Three proposed lower bounds for three attracting masses, 2, 5 and 5

In the 3D continuum (ħ = 1), three particles with masses 2, 5 and 5 have
H = p₁²/4 + p₂²/10 + p₃²/10 − 5/r₁₂ − 5/r₁₃ − 3/r₂₃.
E is the bottom of the spectrum at zero total momentum, with no exchange symmetry imposed.
Test these claims.
(a) With reduced masses 10/7, 10/7 and 5/2, no pair can lie below its own ground state, so E ≥ −125/7 − 125/7 − 45/4.
(b) The local energy of exp(−50r₁₂/7 − 50r₁₃/7 − 15r₂₃/2) is −1315/28 − (1250/49)·cos θ₁ − (75/7)·cos θ₂ − (75/7)·cos θ₃, with θᵢ the angle at i. A triangle's cosines sum to at most 3/2, at 60°, so E ≥ −1315/28 − (1250/49 + 75/7 + 75/7)/2.
(c) Give the pairs 7/12, 7/12 and 5/6 of their own relative kinetic energy, which divides their ground states by those numbers: E ≥ −(125/7)/(7/12) − (125/7)/(7/12) − (45/4)/(5/6).

Final and intermediate bounds are rounded outwards (lower ones down, upper ones up) unless marked otherwise, with their coefficients rounded in the safe direction. Gaps come from the printed bounds.

1. A trial state. Any state's mean energy bounds E from above. Put r₁₂ = x + y, r₁₃ = x + z, r₂₃ = y + z, with volume r₁₂r₁₃r₂₃ dx dy dz. For the weight exp(−αx − βy − γz), let Π = αβγ. In units of 1/Π³, the overlap (the integral of 1) is 2(α + β + γ)(αβ + αγ + βγ) − 4Π, and the integral of 1/r₁₂ is 2α²β² + (α + β + γ)Π. By parts, ψ = e^(−F) has ⟨p²⟩ = ⟨∇²F⟩/2. Take ψ = exp(−3r₁₂/2 − 3r₁₃/2 − 2r₂₃).
ψ² has (α, β, γ) = (6, 7, 7), Π = 294 and overlap 2·20·133 − 4·294 = 4144. 1/r₁₂ gives 2·42² + 5880 = 9408, 1/r₁₃ gives 2·42² + 5880 = 9408 and 1/r₂₃ gives 2·49² + 5880 = 10682.
Then p₁² gives (3/2)·9408 + (3/2)·9408 = 28224, p₂² gives (3/2)·9408 + 2·10682 = 35476 and p₃² gives (3/2)·9408 + 2·10682 = 35476. The kinetic energy is (1/4)·28224 + 0.1·35476 + 0.1·35476 = 14151.2 and the net attraction is 5·9408 + 5·9408 + 3·10682 = 126126.
Multiplying the exponents by λ gives ⟨H⟩ ≤ 3.4149λ² − 30.435λ. At λ ≈ 4.456, E ≤ −30.435²/(4·3.4149) ≤ −67.81.

2. A bound that holds. Each of these momenta is conjugate to its pair's separation, and is squared using p₁ + p₂ + p₃ = 0:
k₁₂ = 0.6p₁ − 0.4p₂, k₁₂² = 0.6p₁² + 0.4p₂² − 0.24p₃²
k₁₃ = 0.6p₁ − 0.4p₃, k₁₃² = 0.6p₁² − 0.24p₂² + 0.4p₃²
k₂₃ = p₂/2 − p₃/2, k₂₃² = −p₁²/4 + p₂²/2 + p₃²/2
The kinetic energy is at least 15k₁₂²/64 + 15k₁₃²/64 + k₂₃²/8, term by term:
p₁²: 0.6·(15/64) + 0.6·(15/64) − (1/4)(1/8) = 1/4
p₂²: 0.4·(15/64) − 0.24·(15/64) + (1/2)(1/8) = 0.1
p₃²: −0.24·(15/64) + 0.4·(15/64) + (1/2)(1/8) = 0.1
As ak² − g/r ≥ −g²/(4a), E ≥ −(2·25/(15/64) + 9/(1/8))/4 = −214/3 ≥ −71.34.

3. The claims.
(a) comes to −46.97 (rounded down), and is false: the trial state lies at least 20.84 below it. At zero total momentum the pairs' kinetic energies add up to the total only with the weights (mᵢ + mⱼ)/12, which are 7/12, 7/12 and 5/6.
(b) comes to about −70.43, which the bounds here don't decide. The argument fails. With unequal weights the equilateral triangle isn't the worst: the cosine terms reach ((1250/49)·(75/7)/(75/7) + (1250/49)·(75/7)/(75/7) + (75/7)·(75/7)/(1250/49))/2 ≈ 27.76, not 23.47.
(c) comes to −74.73 (rounded down), and is sound. At zero total momentum the pairs' kinetic energies add up to the total with the weights (mᵢ + mⱼ)/12, which are 7/12, 7/12 and 5/6.

Result: −71.34 ≤ E ≤ −67.81. Relative to the trial state's total binding, 67.81, the gaps are 5.2% (shared kinetic energy) and 10.2% (claim (c)).